The fourth Pᵉ level of four bosons on a centre of charge 18, by projecting the repulsion

Four identical spinless bosons of unit mass and charge −1 move around a fixed charge Z = 18. In the continuum and in atomic units, H = Σᵢ(pᵢ²/2 − 18/rᵢ) + Σᵢ<ⱼ 1/rᵢⱼ. The sector Pᵉ has L = 1 and even parity, with multiplets at E₁ ≤ E₂ ≤ …. Enclose E₄.

Bounds and ranges are rounded outwards (lower ends down, upper ends up), with levels without repulsion and the blocks' levels rounded down. The shares kept and each step's gap come from the printed numbers.

Without repulsion the orbitals lie at −162/n², and Pᵉ begins with 1s²2p3p at −382.5; 1s²2p4p at −374.625; 1s²2p5p at −370.98; 1s²2p6p at −369; 1s²2p7p at −367.807. So E₄ ≥ −369. As Z → ∞ the fourth level becomes 1s²2p6p. The hydrogenic Slater integrals of 1s²2p6p, in units of Z, are F⁰ = 5/8 for 1s²; F⁰ = 59/243, G¹ = 112/2187 for 1s2p; F⁰ = 0.02748, G¹ = 0.001599 for 1s6p; F⁰ = 0.02576, F² = 0.002683, G⁰ = 7.900×10⁻⁴, G² = 0.001062 for 2p6p.

For a projector P on pair functions, Cauchy–Schwarz gives 1/r₁₂ ≥ P(P r₁₂ P)⁻¹P (Bazley). With a single function this replaces ⟨1/r₁₂⟩ by 1/⟨r₁₂⟩. At Z = 18 the six pairs of 1s²2p6p Pᵉ are:
pair | number | ⟨1/r₁₂⟩ | ⟨r₁₂⟩ | share kept
1s² S | 1 | F⁰ = 11.25 | 0.1215 | 73%
1s2p P° | 2 | F⁰ + G¹/3 = 4.678 | 0.2838 | 75%
1s6p P° | 2 | F⁰ + G¹/3 = 0.5042 | 2.946 | 67%
2p6p Pᵉ | 1 | F⁰ − F²/5 − G⁰ + G²/5 = 0.4436 | 2.962 | 76%
Summed over pairs, that keeps 16.3 of a repulsion of 22.1.

Let P cover all pairs from 1s, 2p–6p, so that a boson outside this set feels no repulsion. Lower all omitted orbitals of each l to the first of them, written for instance ≥7p (Fox). This comparison Hamiltonian splits into blocks. The inner block, with all four in the set, has 160 states, starting at −362.122, −356.176, −353.469 and −351.991. The others have infinitely degenerate levels. Here are the lowest few, one for each symmetry of the core, which is named by its largest component:
1s²2p P° + ≥7p: −348.713 − 162/49 ≥ −352.020
1s² S + ≥3d, ≥3d: −315.714 − 162/9 − 162/9 ≥ −351.714
The first undercuts −351.991, so E₄ ≥ −352.020.

Next we add hydrogenic shells or compact orbitals r^(l+j) exp(−36r), j = 0, 1, …, whose one-boson levels are also replaced by lower bounds. Compact (1,1) means one s and one p in all. At each step E₄ lies above the lesser of the two block columns, and below full CI in the same orbitals, all verified in interval arithmetic. Gaps are relative to 21.248, the best CI energy's rise above −369, and times leave out the integrals and the other moves.
step | added | states | inner block's fourth level | lowest other block | CI | gap | seconds | other moves tried, and their gaps
1 | 1s, 2p–6p | 160 | −351.991 | P° + ≥7p at −352.020 | −346.522 | 26% | 0.08 | –
2 | compact (1,1) | 360 | −349.632 | S + ≥3d, ≥3d at −349.709 | −346.633 | 14% | 0.1 | 7p: 22%
3 | 7p, 3d | 819 | −349.597 | P° + ≥8p at −348.851 | −347.487 | 9.9% | 0.2 | compact (2,2,1): 12%
4 | compact (2,2,1) | 1990 | −348.763 | P° + ≥8p at −348.026 | −347.609 | 5.4% | 0.3 | 8p: 9.7%
5 | compact (3,3,2,1) | 5376 | −348.400 | P° + ≥8p at −347.674 | −347.677 | 3.4% | 0.8 | 8p: 5.3%; 4d: 5.4%
6 | compact (5,4,3,2) | 13349 | −348.244 | P° + ≥8p at −347.527 | −347.715 | 2.5% | 2.4 | 8p: 3.2%; 4d: 3.4%
7 | compact (7,6,5,4,3) | 73299 | −348.084 | P° + ≥8p at −347.384 | −347.752 | 1.6% | 45 | 8p: 2.3%; 4d: 2.5%
Step 3 moves the limiting block's ≥3d to ≥4d for two bosons, worth 162(1/9 − 1/16 + 1/9 − 1/16) = 15.8, and the bound, now set by the inner block, gains 0.112. Thus −348.084 ≤ E₄ ≤ −347.752, from step 7.

These diagnostics are uncertified, and use unrounded values. The last CI state's repulsion of 20.3 comes mainly from the pair symmetries below. The fourth column is the share that the projection misses in each step's own CI state. The last is how far the fourth inner level, whichever state that then is, falls if this symmetry's repulsion is dropped.
symmetry | pairs | repulsion | missed at steps 1–7 | fall
S | 1.00 | 10.9 | 26%, 6.5%, 6.5%, 3.3%, 2.4%, 1.9%, 1.3% | 11.0
P° | 4.00 | 9.00 | 22%, 14%, 9.0%, 4.1%, 1.9%, 1.3%, 0.66% | 9.56
Pᵉ | 1.00 | 0.359 | 25%, 22%, 3.6%, 2.9%, 2.3%, 1.8%, 1.2% | 0.393
In all 0.21 is missed, 69% of it in S pairs, against a last gap of 0.332. Traces aside, the CI state (in brackets, the inner block's) has 2.000 (2.000) s and 2.000 (2.000) p bosons, and in unscreened orbitals it includes 49% (69%) 1s²2p6p, 39% (18%) 1s²2p7p, 7.3% (6.7%) 1s²2p5p and 1.6% (1.2%) 1s²2p4p.

A core with L = 0 and even parity can't couple with a free boson to Pᵉ. The Pᵉ continuum starts at the lowest P° level of three bosons, which a separate calculation puts in [−344.65, −344.64]. So E₄ is bound by 3.10 to 3.45. Step 7's other eigenvalues put E₁ in [−357.795, −357.504], E₂ in [−352.093, −351.781] and E₃ in [−349.489, −349.167]. With the inner block's next level in place of its fourth, the lower bound on E₅ first clears −347.752 at step 5, with −347.674, and reaches −347.384 at step 7, which proves E₅ − E₄ ≥ 0.368.

Beyond first order, Δ = E₄ + (41/36)Z² − 1.22541Z lies in [−1.142, −0.809]. Projection and CI at other charges give:
Z = 6 (1s, 2p–11p, 3d–4d, 4f + 14 compact): E₄ in [−34.587, −34.492], Δ in [−0.940, −0.844]
Z = 10 (1s, 2p–8p, 3d + 25 compact): E₄ in [−102.612, −102.489], Δ in [−0.978, −0.854]